The scattering parameter of the finite-range potential r(1 − r⁴)² in four dimensions, ℓ = 0, bounded by its Born series

In the continuum in four dimensions, H = −∇² + g v(r) (ħ = 1, mass ½), with v(r) = r(1 − r⁴)² for r < 1 and v = 0 beyond. At zero energy and ℓ = 0 the radial function R approaches 1 − a/r². How tightly do N Born terms confine a at g = −18.2 and g = 120, and what changes with ℓ = 1?

Bounds are rounded outwards (lower ones down, upper ones up), as is the limit on the eigenvalues x, but coefficients in formulas go to the nearest. Percentages, except shares of μ, come from the printed numbers.

Expand R = Σ(−g)ⁿfₙ from the free solution f₀ = 1. Later orders are bounded and solve −fₙ₊₁″ − 3fₙ₊₁′/r = v fₙ with fₙ₊₁′(1) = −2fₙ₊₁(1). Then a = m₀g − m₁g² + m₂g³ − …, with mₙ = fₙ₊₁(1).

v f₀ = r − 2r⁵ + r⁹
f₁ = 16/231 − r³/15 + 2r⁷/63 − r¹¹/143
m₀ = 16/585 ≈ 0.02735043
v f₁ = 16r/231 − r⁴/15 − 32r⁵/231 + 52r⁸/315 + 16r⁹/231 − 6178r¹²/45045 + 412r¹⁶/9009 − r²⁰/143
f₂ = 578912/156080925 − 16r³/3465 + r⁶/720 + 32r⁷/14553 − 13r¹⁰/9450 − 16r¹¹/33033 + 3089r¹⁴/5045040 − 103r¹⁸/810810 + r²²/75504
m₁ = 37/28080 ≈ 0.001317664
m₂ ≈ 0.00006595942, m₃ ≈ 3.318675×10⁻⁶, m₄ ≈ 1.671058×10⁻⁷, m₅ ≈ 8.415358×10⁻⁹, m₆ ≈ 4.238015×10⁻¹⁰

These are moments of a positive measure μ on the eigenvalues x of the Birman–Schwinger kernel K = √v (−∇²)⁻¹ √v, and a = ∫ g dμ/(1 + gx). Here Tr K = 16/231 ≈ 0.069264 and Tr K² = 5312/2027025 ≈ 0.0026206, which exceeds each x², so 0 < x < 1/19.5. For g > −19.5, Jensen's inequality for dμ shows that (16g/585)/(1 + 37g/768) is below a for repulsion and above it for attraction. For x dμ it gives a ≤ 16g/585 − (37g²/28080)/(1 + 0.0500579g). For (1 − 19.5x)dμ, whose mean is (m₁ − 19.5m₂)/(m₀ − 19.5m₁) ≈ 0.0189948, it gives a ≥ 0.00263021g/(1 + 0.0189948g) + 0.0247202g/(1 + 2g/39). With m₀m₂ − m₁² ≈ 6.7780×10⁻⁸, m₀m₃ − m₁m₂ ≈ 3.8548×10⁻⁹ and m₁m₃ − m₂² ≈ 2.2252×10⁻¹¹, the two-point Gauss rule sharpens the first formula to (16g/585 + 0.000237818g²)/(1 + 0.0568723g + 0.000328300g²). Decimals are shown rounded, while these formulas, the Born sums and the bounds use unrounded ones. The tables use such rules for N moments, fixing nodes at the ends of the range as needed (Radau, Lobatto), and gaps are relative to a as found by direct integration.

At g = −18.2 the sector has no bound state, since 18.2 < 19.5:
N | Born sum | lower | upper | gap
1 | −0.4978 | −7.47 | −0.49 | 123%
2 | −0.9342 | −7.05 | −4.04 | 53%
3 | −1.332 | −6.83 | −5.40 | 25%
4 | −1.696 | −6.53 | −5.6875 | 15%
5 | −2.030 | −5.787 | −5.69495 | 1.6%
6 | −2.336 | −5.7001 | −5.6953160 | 0.084%
7 | −2.616 | −5.695392 | −5.69532116 | 0.0012%
Direct integration (uncertified) gives −5.69532129, so the four-term sum misses by 70% and the Gauss rule by 0.14%.

At g = 120 the series diverges, its radius being below m₀/m₁ ≈ 20.76:
N | Born sum | lower | upper | gap
1 | 3.282 | 0.458 | 3.29 | 528%
2 | −15.69 | 0.483 | 0.630 | 27%
3 | 98.29 | 0.510 | 0.575 | 12%
4 | −589.9 | 0.5342 | 0.562 | 5.2%
5 | 3568 | 0.5347 | 0.53718 | 0.46%
6 | −21560 | 0.536552 | 0.53707 | 0.097%
7 | 130300 | 0.536558 | 0.5365922 | 0.0064%
Direct integration (uncertified) gives 0.5365874, so the upper bound has 91% of the slack at N = 4. The hard sphere's a ≤ 1 beats the upper bound up to N = 1.

With ℓ = 1, R approaches r − a/r³, R/r = Σ(−g)ⁿfₙ, f₀ = 1 and −fₙ₊₁″ − 5fₙ₊₁′/r = v fₙ with fₙ₊₁′(1) = −4fₙ₊₁(1):
v f₀ = r − 2r⁵ + r⁹
f₁ = 8/231 − r³/21 + 2r⁷/77 − r¹¹/165
m₀ = 8/1155 ≈ 0.006926407
v f₁ = 8r/231 − r⁴/21 − 16r⁵/231 + 4r⁸/33 + 8r⁹/231 − 122r¹²/1155 + 4r¹⁶/105 − r²⁰/165
f₂ = 656/800415 − 8r³/4851 + r⁶/1260 + 16r⁷/17787 − r¹⁰/1155 − 8r¹¹/38115 + 61r¹⁴/145530 − r¹⁸/10395 + r²²/94380
m₁ = 1264/10405395 ≈ 0.0001214754
m₂ ≈ 2.358746×10⁻⁶, m₃ ≈ 4.679020×10⁻⁸
Now Tr K = 8/231 ≈ 0.034632 and Tr K² = 32/72765 ≈ 0.00043977, so 0 < x < 1/47. For g > −47, 0.00206247g/(1 + 0.00872132g) + 0.00486393g/(1 + g/47) ≤ a ≤ 8g/1155 − (1264g²/10405395)/(1 + 0.0194175g). At g = −18.2 that is −0.18909 ≤ a ≤ −0.18828, around the integrated −0.1885792, a gap of 0.43% instead of 25%. The Gauss rule (8g/1155 + 0.0000430318g²)/(1 + 0.0237507g + 0.0000759969g²) gives a ≤ −0.1885729. Numerically, the largest x is 1/50.05 instead of 1/19.86, and its share of μ 84% instead of 95%.